Four pairs in 12 evenly spaced levels, with constant pairing

A grain has 12 twofold levels at ε₁, …, ε₁₂ = 0, 1, …, 11. With b_i† creating a pair in level i and n_i = b_i†b_i = 0 or 1, H = Σ 2ε_i n_i − Σ G_ij b_i†b_j, where G_ij = 0.5 for all i and j. Bound the lowest energy E of 8 electrons that are all paired (495 states).

Bounds are rounded outwards (lower ones down, upper ones up). Gaps come from the printed numbers.

The best single filling of four levels gives E ≤ 12 − 2 = 10. Second-order perturbation theory lowers that by 0.5²/2 + 0.5²/4 + 0.5²/4 + 0.5²/6 + … (32 terms) ≈ 0.895, to 9.105, which the bounds below show to be over E. ⟨H⟩ is linear in the positive matrix P_ij = ⟨b_i†b_j⟩ of trace 4, and a single pair's energies are ≥ −1.22, 1.33, 3.43, 5.48, …, so E ≥ 4·(−1.22) = −4.88. Yang's cap of 4·9/12 = 3 on P's eigenvalues gives E ≥ 3·(−1.22) + 1·1.33 ≥ −2.33.

Projected BCS gives E ≤ 8.125 and diagonalization gives E ≤ 8.060, a gain of 1.94 on the single filling, and gaps are shares of that. Minimizing ⟨H⟩ under more and more conditions that every state obeys (⪰ 0 marks a Gram matrix) gives lower bounds:
(1) P ⪰ 0, ⟨n_i⟩ ≤ 1 and Σ⟨n_i⟩ = 4 (78 moments, 30 ms): E ≥ −0.674, gap 450%. This optimum has |P(1,2)| = 1.00, above √((1 − ⟨n₁⟩)(1 − ⟨n₂⟩)) = √((1 − 1.00)(1 − 1.00)), which (2) forbids.
(2) Holes, ⟨b_i b_j†⟩ ⪰ 0 (78 moments, 30 ms): E ≥ 7.136, gap 48%.
(3) Positive density matrices for all 66 sets of two levels (144 moments, 0.2 s): E ≥ 7.136, no gain to these digits.
(4) ⟨n_i n_j⟩ ⪰ 0 and Σ_j ⟨n_i n_j⟩ = 4⟨n_i⟩ (144 moments, 0.2 s): E ≥ 7.950, gap 5.7%.
(5) The 24 matrices ⟨m b_i†b_j + (1 − m) b_j b_i†⟩ ⪰ 0, with m = n_k or 1 − n_k and i, j ≠ k (144 moments, 0.3 s): E ≥ 7.950, no gain to these digits.
(6) Both halves of (5) separately, with Σ_(k≠i,j) ⟨n_k b_i†b_j⟩ = 3 P_ij for i ≠ j (804 moments, 0.9 s): E ≥ 7.970, gap 4.6%.
At (5), dropping (2) gives 7.937, (3) gives 7.203 and (4) gives 7.615.

Some of the moments at some of these optima (uncertified), beside the trial states':
optimum | (1) | (2) | (4) | (6) | projected BCS | diagonalization
⟨n₁⟩ | 1.00 | 0.87 | 0.95 | 0.95 | 0.95 | 0.95
⟨n₂⟩ | 1.00 | 0.77 | 0.92 | 0.92 | 0.93 | 0.93
⟨n₃⟩ | 1.00 | 0.60 | 0.87 | 0.87 | 0.87 | 0.87
⟨n₄⟩ | 0.44 | 0.54 | 0.72 | 0.72 | 0.74 | 0.73
⟨n₅⟩ | 0.20 | 0.46 | 0.24 | 0.24 | 0.23 | 0.23
⟨n₆⟩ | 0.12 | 0.33 | 0.11 | 0.11 | 0.11 | 0.11
⟨n₇⟩ | 0.08 | 0.17 | 0.06 | 0.06 | 0.06 | 0.06
⟨n₈⟩ | 0.05 | 0.10 | 0.04 | 0.04 | 0.04 | 0.04
⟨n₁₂⟩ | 0.02 | 0.03 | 0.01 | 0.01 | 0.01 | 0.01
P(4,1) | 0.66 | 0.24 | 0.09 | 0.10 | 0.10 | 0.10
P(4,3) | 0.66 | 0.43 | 0.16 | 0.16 | 0.17 | 0.16
P(4,5) | 0.30 | 0.49 | 0.36 | 0.34 | 0.29 | 0.31
P(4,6) | 0.23 | 0.41 | 0.22 | 0.23 | 0.21 | 0.21
P(4,12) | 0.09 | 0.11 | 0.07 | 0.07 | 0.07 | 0.07
P's top eigenvalue | 4.00 | 2.69 | 1.61 | 1.61 | 1.57 | 1.57

In all, E is 7.970 to 8.060, with the lower bound from step (6), whose own certificate isn't printed. Other sectors are bounded by separate runs of step (6) and of the trial states. A single electron added to level 5 blocks it and brings ε = 4, for an energy of 12.863 to 12.896, while 4 pairs have 7.970 to 8.060 and 5 have 15.284 to 15.395. The first minus the mean of the other two, an odd–even difference, is 1.135 to 1.269, so an unpaired electron in this level costs energy.